Sharing out the kinetic energy in H₆⁵⁺ as a piece of the simple cubic lattice

Nuclei 1–6, each of charge 1, are fixed at (0,1,0), (0,1,1), (1,0,1), (1,1,1), (2,1,1) and (2,2,1), in units of 1.5. An electron in ℝ³, at distances r₁, …, r₆ from them, has H = −½Δ − 1/r₁ − … − 1/r₆ in atomic units. How well do fragments of fewer than 6 nuclei bound its ground energy E from below?

Bounds are rounded outwards (lower ones down, upper ones up). Gaps, and the percentages of them closed, come from the printed bounds.

The point group is C₁, and no two sites are equivalent. The distances are
site | to 1 | to 2 | to 3 | to 4 | to 5 | to 6
1 | 0 | 1.5 | 2.60 | 2.12 | 3.35 | 3.67
2 | 1.5 | 0 | 2.12 | 1.5 | 3 | 3.35
3 | 2.60 | 2.12 | 0 | 1.5 | 2.12 | 3.35
4 | 2.12 | 1.5 | 1.5 | 0 | 1.5 | 2.12
5 | 3.35 | 3 | 2.12 | 1.5 | 0 | 1.5
6 | 3.67 | 3.35 | 3.35 | 2.12 | 1.5 | 0

If H is an average of Hamiltonians with charges on fewer sites, E is at least the average of their ground energies, since H's ground state is a trial state for each of these fragments. Single atoms do best with charge 6 each and the weights 1/6, 1/6, 1/6, 1/6, 1/6 and 1/6, which gives E ≥ −18. For more sites, a search with linear programs picks weights, and charges in steps of 0.5. Beyond pairs it skips some sets of sites, favouring the most spread out. Pairs are certified in spheroidal coordinates, larger fragments by Birman–Schwinger.

With nearest-neighbour pairs:
−½Δ − 3/r₁ − 3/r₂ (sites 1.5 apart) ≥ −6.806, weight 1/3
−½Δ − 3/r₃ − 3/r₄ (sites 1.5 apart) ≥ −6.806, weight 1/3
−½Δ − 3/r₅ − 3/r₆ (sites 1.5 apart) ≥ −6.806, weight 1/3
The charges add up: (1/3)(3) = 1 on {1}; (1/3)(3) = 1 on {2}; (1/3)(3) = 1 on {3}; (1/3)(3) = 1 on {4}; (1/3)(3) = 1 on {5}; (1/3)(3) = 1 on {6}. So E ≥ −(1/3)(6.806) − (1/3)(6.806) − (1/3)(6.806) ≥ −6.806.

With all pairs:
−½Δ − 3/r₁ − 3/r₄ (sites 2.12 apart) ≥ −5.997, weight 1/3
−½Δ − 3/r₂ − 3/r₅ (sites 3 apart) ≥ −5.511, weight 1/3
−½Δ − 3/r₃ − 3/r₆ (sites 3.35 apart) ≥ −5.400, weight 1/3
The charges add up: (1/3)(3) = 1 on {1}; (1/3)(3) = 1 on {2}; (1/3)(3) = 1 on {3}; (1/3)(3) = 1 on {4}; (1/3)(3) = 1 on {5}; (1/3)(3) = 1 on {6}. So E ≥ −(1/3)(5.997) − (1/3)(5.511) − (1/3)(5.400) ≥ −5.636.

With triples:
−½Δ − 2/r₁ − 2/r₄ − 2/r₆ (sites 2.12, 3.67, 2.12 apart) ≥ −3.974, weight 1/2
−½Δ − 2/r₂ − 2/r₃ − 2/r₅ (sites 2.12, 3, 2.12 apart) ≥ −4.032, weight 1/2
The charges add up: (1/2)(2) = 1 on {1}; (1/2)(2) = 1 on {2}; (1/2)(2) = 1 on {3}; (1/2)(2) = 1 on {4}; (1/2)(2) = 1 on {5}; (1/2)(2) = 1 on {6}. So E ≥ −(1/2)(3.974) − (1/2)(4.032) ≥ −4.003.

With quadruples:
−½Δ − 1/r₁ − 1.5/r₂ − 1.5/r₄ − 1.5/r₆ (sites 1.5, 2.12, 3.67, 1.5, 3.35, 2.12 apart) ≥ −3.538, weight 2/9
−½Δ − 1.5/r₁ − 1.5/r₃ − 1.5/r₄ − 1.5/r₆ (sites 2.60, 2.12, 3.67, 1.5, 3.35, 2.12 apart) ≥ −3.652, weight 2/9
−½Δ − 2/r₁ − 1.5/r₄ − 1.5/r₅ − 0.5/r₆ (sites 2.12, 3.35, 3.67, 1.5, 2.12, 1.5 apart) ≥ −3.510, weight 2/9
−½Δ − 2/r₂ − 2/r₃ − 2/r₅ (sites 2.12, 3, 2.12 apart) ≥ −4.032, weight 1/9
−½Δ − 2/r₂ − 2/r₃ − 2/r₅ − 1/r₆ (sites 2.12, 3, 3.35, 2.12, 3.35, 1.5 apart) ≥ −4.452, weight 2/9
The charges add up: (2/9)(1) + (2/9)(1.5) + (2/9)(2) = 1 on {1}; (2/9)(1.5) + (1/9)(2) + (2/9)(2) = 1 on {2}; (2/9)(1.5) + (1/9)(2) + (2/9)(2) = 1 on {3}; (2/9)(1.5) + (2/9)(1.5) + (2/9)(1.5) = 1 on {4}; (2/9)(1.5) + (1/9)(2) + (2/9)(2) = 1 on {5}; (2/9)(1.5) + (2/9)(1.5) + (2/9)(0.5) + (2/9)(1) = 1 on {6}. So E ≥ −(2/9)(3.538) − (2/9)(3.652) − (2/9)(3.510) − (1/9)(4.032) − (2/9)(4.452) ≥ −3.816.

All 6 nuclei together, with 8 Sturmian shells each, give −3.413 ≤ E ≤ −3.397 in 2.0 s. Gaps are measured from −3.397.
fragments | site sets tried | lower | gap/(−E) | previous gap closed | added time
atoms | 6 | −18 | 430% | – | –
nearest-neighbour pairs | 5 | −6.806 | 100% | 77% | 0.1 s
all pairs | 15 | −5.636 | 66% | 34% | 0.4 s
triples | 9 | −4.003 | 18% | 73% | 12 s
quadruples | 7 | −3.816 | 12% | 31% | 27 s

By weight, the chosen pairs are 2.82 apart, against 2.35 over all 15 pairs. Searching again without one pair takes −5.636 to −5.798 for {2,5}, −5.730 for {1,4} and −5.730 for {3,6}. The pair bound lets each fragment choose its own state, with these uncertified moments:
state | ⟨−½Δ⟩ | ⟨1/r⟩ at 1 | ⟨1/r⟩ at 2 | ⟨1/r⟩ at 3 | ⟨1/r⟩ at 4 | ⟨1/r⟩ at 5 | ⟨1/r⟩ at 6
{1,4}, charges 3, 3 | 4.19 | 1.70 | – | – | 1.70 | – | –
{2,5}, charges 3, 3 | 4.44 | – | 1.66 | – | – | 1.66 | –
{3,6}, charges 3, 3 | 4.47 | – | – | 1.64 | – | – | 1.64
all 6 | 0.84 | 0.516 | 0.711 | 0.705 | 1.17 | 0.682 | 0.463
On average they pay 4.37 of kinetic energy for 10.0 of attraction, where the real state pays 0.84 for 4.2.

The nuclei repel by at least 7.103, so the −6.806 from nearest-neighbour pairs, unlike the atoms' bound, puts this geometry above −0.5, the energy of hydrogen and 5 distant bare nuclei.